Choosing N-representability conditions beyond P, Q and G: the valence electrons of MgN⁺ at 3.55 Å

MgN⁺, with its nuclei 3.55 Å apart along z. We keep 6 electrons in 8 delocalized RHF/cc-pVTZ orbitals, named by their main parts, and freeze the other 12. Filled in the mean field: 1 = s(N), 2 = px(N), 3 = σ(Mg–N). Empty: 4 = σ*(Mg–N) − pz(Mg), 5 = py(Mg) + py(N), 6 = px(Mg), 7 = σ*(Mg–N) + pz(Mg), 8 = py(Mg) − py(N).

H = Σ h_pq E_pq + ½ Σ (pq|rs)(E_pq E_rs − δ_qr E_ps), where E_pq = a_p†a_q + b_p†b_q, and a and b annihilate up and down electrons. Our bounds are for this finite model, defined by these rounded integrals, with h_pq = h_qp, (pq|rs) = (qp|rs) = (rs|pq) and all others zero. Repulsion integrals under 8 were replaced by their mean field. All energies are in millihartree.
h11 = −3747, h22 = −3250, h33 = −2167, h44 = −2068, h55 = −1377, h66 = −1072, h77 = −1498, h88 = −2992, h13 = 59, h14 = 13, h17 = 120, h26 = 58, h34 = 874, h37 = 315, h47 = −625, h58 = 761
(11|11) = 695, (11|22) = 672, (11|33) = 374, (11|44) = 368, (11|55) = 210, (11|66) = 138, (11|77) = 244, (11|88) = 612, (22|22) = 698, (22|33) = 356, (22|44) = 349, (22|55) = 204, (22|66) = 138, (22|77) = 236, (22|88) = 575, (33|33) = 304, (33|44) = 286, (33|55) = 225, (33|66) = 205, (33|77) = 252, (33|88) = 340, (44|44) = 299, (44|55) = 222, (44|66) = 204, (44|77) = 244, (44|88) = 335, (55|55) = 234, (55|66) = 213, (55|77) = 219, (55|88) = 219, (66|66) = 255, (66|77) = 217, (66|88) = 150, (77|77) = 249, (77|88) = 236, (88|88) = 585
(12|12) = 138, (13|13) = 58, (14|14) = 62, (15|15) = 18, (17|17) = 22, (18|18) = 121, (23|23) = 15, (24|24) = 16, (28|28) = 32, (34|34) = 133, (35|35) = 26, (36|36) = 27, (37|37) = 54, (38|38) = 16, (45|45) = 26, (46|46) = 28, (47|47) = 71, (48|48) = 18, (56|56) = 12, (57|57) = 13, (58|58) = 82, (67|67) = 14
(11|13) = −20, (11|17) = −32, (11|26) = −19, (11|34) = −228, (11|37) = −90, (11|47) = 153, (11|58) = −186, (22|13) = −19, (22|17) = −31, (22|26) = −20, (22|34) = −210, (22|37) = −81, (22|47) = 142, (22|58) = −172, (33|17) = −11, (33|34) = −72, (33|37) = −11, (33|47) = 62, (33|58) = −53, (44|17) = −15, (44|34) = −63, (44|37) = −42, (44|47) = 41, (44|58) = −50, (55|13) = 8, (55|34) = 17, (55|37) = 10, (55|58) = 9, (66|13) = 12, (66|34) = 53, (66|37) = 23, (66|47) = −18, (66|58) = 31, (77|13) = 15, (77|14) = −15, (77|17) = −10, (77|37) = 9, (77|47) = 11, (88|13) = −17, (88|17) = −27, (88|26) = −15, (88|34) = −179, (88|37) = −71, (88|47) = 123, (88|58) = −168
(12|27) = −8, (13|14) = −58, (13|17) = −31, (13|34) = 13, (13|37) = 12, (13|58) = 10, (14|17) = 35, (15|18) = −47, (17|34) = 11, (17|47) = −10, (17|58) = 10, (18|78) = −8, (23|24) = −15, (23|27) = −8, (24|27) = 9, (25|28) = −12, (26|34) = 8, (34|37) = 47, (34|47) = −84, (34|58) = 92, (35|45) = 20, (35|48) = 15, (36|46) = 26, (37|47) = −11, (37|58) = 36, (38|45) = 14, (38|48) = −9, (47|58) = −56, (48|78) = 8

How cheaply can we bound the energy E of the lowest singlet to within 1? The variational 2-RDM (two-electron reduced density matrix) lower bound, or bootstrap, is a semidefinite program. Its unknowns are the one- and two-body moments (expectation values), and it minimizes ⟨H⟩ under conditions that the true state meets. The moments that it finds, the minimizer, need not be those of any state. They can be taken real, and averaged over spin rotations and the changes of orbitals' signs that leave H unchanged. We start with the sum rules ⟨N⟩ = 6, ⟨E_pq N⟩ = 6⟨E_pq⟩ and ⟨S²⟩ = 0, and with ⟨O†O⟩ ≥ 0 for every O that removes two electrons (the P condition), adds two (Q) or moves one (G). At each step we try further conditions, going on to larger ones, up to a limit, if none gains much. We shortlist them by their results, and from that list keep the cheapest that meets the target, or else the cheapest that gains at least nine tenths as much as the best.

For orbital 1, say, α1 = a1†a1, β1 = b1†b1, α1′ = 1 − α1, S1 is its spin, and z1 and s1 project on zero and single occupation. A configuration lists the number of electrons in each orbital. The upper bound comes from a truncated configuration-interaction (CI) trial state, here multireference CISD (up to two electrons moved from 21200001 or 21020001), at −11588.47. Its main configurations, with their weights rounded down, are 21200001 44.0%, 21020001 20.0%, 21110001 13.0%, 21201000 9.5%, 21021000 3.9%, 21010011 3.0%. We build several such states with the help of full CI, which is affordable here, and pick one with a small error. Full CI also guides the search, by showing how much is left to gain. Numbers are computed in floating point unless they are called proved. Proved bounds are rounded outwards. Unproved energies and gains can be off by 1 in their last digit, as we round them so that they add up. Working uses the printed numbers, an expectation value given without working uses the unrounded moments, and a 0 may be a small number rounded.

Step 1. P, Q and G give −11597.42, which leaves a gap of 8.95. We show a few of the moments, rounded, in units of 10⁻⁴. We mostly pick ones that differ a lot from the trial state's, or that a test below depends on.
moment | meaning | trial state | minimizer
s2 | px(N) singly occupied | 9996 | 6464
z1 | s(N) empty | 3 | 52
S1·S2 | spin correlation of s(N) and px(N) | 0 | 15
S1·S3 | spin correlation of s(N) and σ(Mg–N) | −1 | −20
S2·S8 | spin correlation of px(N) and orbital 8 | −4765 | −1375
E43 | an electron from σ(Mg–N) to orbital 4 | 177 | −384
E73 | an electron from σ(Mg–N) to orbital 7 | −1361 | −1257
Against the trial state, the minimizer changes the terms of H that move no electrons by +44.8. Among the others, it saves most on moving an electron from σ(Mg–N) to orbital 4 (−30.7), then an electron from σ(Mg–N) to orbital 7 (−13.1), then an electron from orbital 4 to orbital 7 (−12.7).

To find the numbered tests, we scan thousands of simple inequalities at the minimizer, and pick a few that it breaks, favouring short ones with a large estimated gain.

(1) The spin of px(N) can couple to s(N) only while that holds one electron, and S1·S2 is −¾ in a singlet and ¼ in a triplet. So S1·S2 ≤ ¼ s1.
⟨¼ s1 − S1·S2⟩ = ¼(5) − 15 = −13.75, which is impossible. The trial state gives 1.9.

(2) The spin of s(N) can't pair fully with σ(Mg–N) and orbital 7 at once. They have spin j ≤ 1, and its product with a spin ½ is at least −(j + 1)/2. So S1·(S3 + S7) ≥ −s1.
⟨s1 + S1·S3 + S1·S7⟩ = 5 + (−20) + (−10) = −25, which is impossible. The trial state gives 4.6. Mixing in 25/29.6 ≈ 84% of the trial state would repair it, so alone it can close at most that much of the gap.

(3) X = α1′ + α3′ − β1′ takes integer values, so X(X − 1) ≥ 0.
⟨½X(X − 1)⟩ = ⟨β1′ − α1′β1′ + α1′α3′ − β1′α3′⟩ = 55 − 52 + 14 − 28 = −11, which is impossible. The trial state gives 2.4.

Erdahl's T1 condition is ⟨O†O + OO†⟩ ≥ 0 for any sum O of products of three annihilators. The three-body terms cancel. T2 is like T1, but for products of a creator followed by two annihilators. T2′ extends T2 by letting each of its two squares add its own single annihilators, on any of the same orbitals, to O. Braces limit O to some orbitals. Three sets in braces give the orbitals for each of O's three factors. Doublet or quartet limits O to that spin. We can ask that a few orbitals have a positive reduced density matrix, with only the electron numbers and spins that the other orbitals can complete. Its higher moments are new unknowns, shared with any other condition on those orbitals.
A condition's cost is its number of Lagrange multipliers: one for an equation or inequality, and r(r + 1)/2 for each spin block with r rows, which makes 6304 for P, Q and G. Its least eigenvalue is that of its matrix at the current minimizer, in the moments' units, with a row for each distinct product of operators. Its gain is the rise in the bound when we add it and solve again. A density matrix has a row for each allowed state. Higher moments are chosen to make the least eigenvalue as large as possible, even where kept conditions share them.
To search for good orbitals for a type of condition, we estimate the gains of many choices, solve with up to three of the most promising, and list the best. Other candidates may just take the orbitals of a numbered test. In all we solve with 15 conditions, and list 10.
condition | cost | least eigenvalue | gain
(2) alone | 1 | – | 0.15
density matrix of {1,3} | 15 | −2.7 | 0.11
density matrix of {1,2} | 15 | −6.9 | 0.09
quartet T1 on {1,3,4,7,8} | 55 | −20 | 0.04
(3) for every choice of orbitals | 56 | – | 0.13
T2′ on {1,3} | 81 | −11 | 0.11
T2 on {1,3}†{1}{3,4,7} | 99 | −22 | 0.54
density matrix of {1,3,7} | 105 | −2.3 | 0.73
(2) for every choice of orbitals | 168 | – | 0.18
doublet T1 on {3,4,7}{3,4,7}{4,5,7,8} | 351 | −392 | 1.14
We keep doublet T1 on {3,4,7}{3,4,7}{4,5,7,8}, and the gap falls to 7.81.

Step 2.
moment | meaning | trial state | minimizer
s2 | px(N) singly occupied | 9996 | 6374
z1 | s(N) empty | 3 | 50
S1·S8 | spin correlation of s(N) and orbital 8 | −1 | 8
S2·S8 | spin correlation of px(N) and orbital 8 | −4765 | −1334
E43 | an electron from σ(Mg–N) to orbital 4 | 177 | −469

(4) The spin of orbital 8 can couple to s(N) only while that holds one electron. So S1·S8 ≤ ¼ s1.
⟨¼ s1 − S1·S8⟩ = ¼(5) − 8 = −6.75, which is impossible. The trial state gives 2.1.

(5) W = S1·S3 − 2 S1·S2 vanishes unless s(N) has an unpaired electron. If only orbital 3 has one too, W ≥ −¾, and if only 2 has, W ≥ −½. If both have, W is −¼ in the quartet and ¼ ± ½√7 in the doublets. So, rounding down, W ≥ −(9/8) s1.
⟨(9/8) s1 + S1·S3 − 2 S1·S2⟩ = (9/8)(5) + (−18) − 2(15) ≈ −42, which is impossible. The trial state gives 6.8.

We solve with 20 conditions, and list 12. From a long list like this one we also drop some at random, but never the best of all.
condition | cost | least eigenvalue | gain
density matrix of {1,8} | 15 | −3.3 | 0.04
quartet T1 on {1,3,4,7,8} | 55 | −17 | 0.03
(4) for every choice of orbitals | 56 | – | 0.17
T2 on {1}†{2,3}{1,2,7} | 81 | −25 | 0.25
density matrix of {1,2,3} | 105 | −2.0 | 0.21
density matrix of {1,3,7} | 105 | −2.3 | 0.70
T2′ on {1}†{1}{2,3,4} | 111 | −18 | 0.18
(5) for every choice of orbitals | 336 | – | 0.18
T1 on {8}{2,3,4,7}{1,2,3,4,7} | 355 | −364 | 0.17
T1 on {1,4,7}{1,3,4,8}{1,3,7,8} | 796 | −29 | 0.22
T2 on {1,3,4,7}†{1}{1,2,3,4,7} | 802 | −28 | 0.95
density matrix of {1,3,4,7} | 902 | −1.9 | 2.22
We keep the density matrix of {1,3,4,7}, and the gap falls to 5.59.

Step 3.
moment | meaning | trial state | minimizer
s2 | px(N) singly occupied | 9996 | 5749
z1 | s(N) empty | 3 | 31
S1·S2 | spin correlation of s(N) and px(N) | 0 | 14
S2·S8 | spin correlation of px(N) and orbital 8 | −4765 | −1473
E43 | an electron from σ(Mg–N) to orbital 4 | 177 | −190

(6) W = S1·S5 − 3 S1·S2 vanishes unless s(N) has an unpaired electron. If only orbital 5 has one too, W ≥ −¾, and if only 2 has, W ≥ −¾. If both have, W is −½ in the quartet and ½ ± ½√13 in the doublets. So, rounding down, W ≥ −(11/8) s1.
⟨(11/8) s1 + S1·S5 − 3 S1·S2⟩ = (11/8)(9) + (−19) − 3(14) ≈ −49, which is impossible. The trial state gives 9.4. So alone it can close at most 49/58.4 ≈ 84% of the gap.

We solve with 20 conditions, and list 12.
condition | cost | least eigenvalue | gain
(6) alone | 1 | – | 0.13
T2 on {1}†{1,4,7}{2,5,8} | 216 | −17 | 0.25
(6) for every choice of orbitals | 336 | – | 0.14
T2′ on {1,2,7} | 606 | −17 | 0.14
T1 on {5,8}{2,3,4,7}{2,3,4,7} | 606 | −437 | 0.33
quartet T1 on {1,2,3,4,5,7,8} | 630 | −16 | 0.04
T2 on {1,3,4,7}†{1}{1,2,3,4,7} | 802 | −16 | 0.13
T1 on {2,3,4,7,8} | 875 | −269 | 0.15
density matrix of {2,3,4,7} | 902 | −8.4 | 1.21
doublet T1 on {2,8}{2,3,4,7}{2,3,4,5,7} | 946 | −402 | 0.32
T2′ on {2,3,4,7}†{2,3}{2,4,7} | 1588 | −384 | 0.63
quartet T1 | 1596 | −16 | 0.04
The last addition has cut the gain of T2 on {1,3,4,7}†{1}{1,2,3,4,7} from 0.95 to 0.13. We keep the density matrix of {2,3,4,7}, and the gap falls to 4.38.

Step 4.
moment | meaning | trial state | minimizer
s2 | px(N) singly occupied | 9996 | 6981
z1 | s(N) empty | 3 | 31
S1·S5 | spin correlation of s(N) and orbital 5 | 0 | −16
S2·S8 | spin correlation of px(N) and orbital 8 | −4765 | −2348
E43 | an electron from σ(Mg–N) to orbital 4 | 177 | −124
Against the trial state, the minimizer changes the terms of H that move no electrons by +46.2. Among the others, it saves most on moving an electron from σ(Mg–N) to orbital 4 (−23.0), then an electron from orbital 4 to orbital 7 (−14.9), then two electrons from σ(Mg–N) and orbital 5 to orbitals 4 and 8 (−7.7).

(7) X = β1′ + α5 + α6 − α1′ takes integer values, so X(X − 1) ≥ 0.
⟨½X(X − 1)⟩ = ⟨α1′ − α1′β1′ − α1′α5 + β1′α5 − α1′α6 + β1′α6 + α5α6⟩ = 36 − 31 − 18 + 7 − 5 + 1 + 1 = −9, which is impossible. The trial state gives 2.9. So alone it can close at most 9/11.9 ≈ 76% of the gap.

We solve with 29 conditions, and list 12.
condition | cost | least eigenvalue | gain
(7) alone | 1 | – | 0.06
density matrix of {2,3,4,6} | 902 | −3.8 | 0.95
T2′ on {2,3,4,7}†{2,3}{2,4,7} | 1588 | 13 | 0.00
T1 on {1,3,4,5,7,8} | 2695 | −23 | 0.11
T1 on {1,3,7}{2,3,4,5,8}{2,3,4,5,6,8} | 5770 | −16 | 0.11
quartet T2 on {1,2,4,5,6,8}†{2,5,6,8}{1,3,4,5,6,8} | 5886 | −26 | 0.32
T1 on {1,2,3,4,5,7,8} | 6958 | −103 | 0.22
T2′ on {1,2,3,5,6,7,8}†{2,5,8}{1,2,5,6} | 13951 | −19 | 0.26
all of T1 | 15792 | −114 | 0.39
quartet T2 | 25200 | −131 | 0.65
T2′ on {2,3,4,5,6,8} | 30201 | −238 | 0.78
T2′ on {1,2,3,4,5,6,8} | 74781 | −262 | 1.04
We keep the density matrix of {2,3,4,6}, and the gap falls to 3.43.

Step 5.
moment | meaning | trial state | minimizer
s2 | px(N) singly occupied | 9996 | 8110
z1 | s(N) empty | 3 | 30
S1·S5 | spin correlation of s(N) and orbital 5 | 0 | −16
S2·S8 | spin correlation of px(N) and orbital 8 | −4765 | −2582
E43 | an electron from σ(Mg–N) to orbital 4 | 177 | −314

(8) The spin of s(N) can't pair fully with orbital 5 and px(Mg) at once. They have spin j ≤ 1. So S1·(S5 + S6) ≥ −s1.
⟨s1 + S1·S5 + S1·S6⟩ = 10 + (−16) + (−6) = −12, which is impossible. The trial state gives 5.8. So alone it can close at most 12/17.8 ≈ 67% of the gap.

condition | cost | least eigenvalue | gain
(8) alone | 1 | – | 0.06
(8) for every choice of orbitals | 168 | – | 0.06
doublet T1 | 14196 | −143 | 0.24
T2′ on {1,2,3,4,5,7,8}†{1,2,3,4,5,8}{1,2,3,4,5,7,8} | 72303 | −340 | 1.38
T2′ on {1,2,3,4,5,7,8} | 74781 | −345 | 1.45
T2′ on {1,2,3,4,5,6,8} | 74781 | −214 | 0.68
We keep T2′ on {1,2,3,4,5,7,8}†{1,2,3,4,5,8}{1,2,3,4,5,7,8}, and the gap falls to 2.05.

In one more step we solve with 3 conditions, but the one that we would keep narrows the gap by only 3%. We stop without it.

These five additions cost 75360, and fall short of the target. Leaving out each addition in turn would lose 0.19, 0.19, 0.28, 0.95 and 1.38. For comparison, P, Q and G would leave 6.68 with all of T1 at a cost of 15792, or 3.31 with all of T2′ at a cost of 164856.

For the conditions that we kept, the Lagrange multipliers write H as a constant plus terms with nonnegative expectation values (a sum-of-squares certificate, too long to print). Rounding them and the trial state, checking in exact arithmetic and rounding the result outwards proves −11590.53 ≤ E ≤ −11588.47.
Evaluating the certificate in the trial state shows where the remaining gap is, rounded so as to add up: 0.33 in P, 0.12 in Q, 0.24 in G, 0.05 in doublet T1 on {3,4,7}{3,4,7}{4,5,7,8}, 0.15 in the density matrix of {1,3,4,7}, 0.11 in the density matrix of {2,3,4,7}, 0.13 in the density matrix of {2,3,4,6} and 0.92 in T2′ on {1,2,3,4,5,7,8}†{1,2,3,4,5,8}{1,2,3,4,5,7,8}. Full CI gives −11589.00, so 0.53 of the gap is the trial state's own error.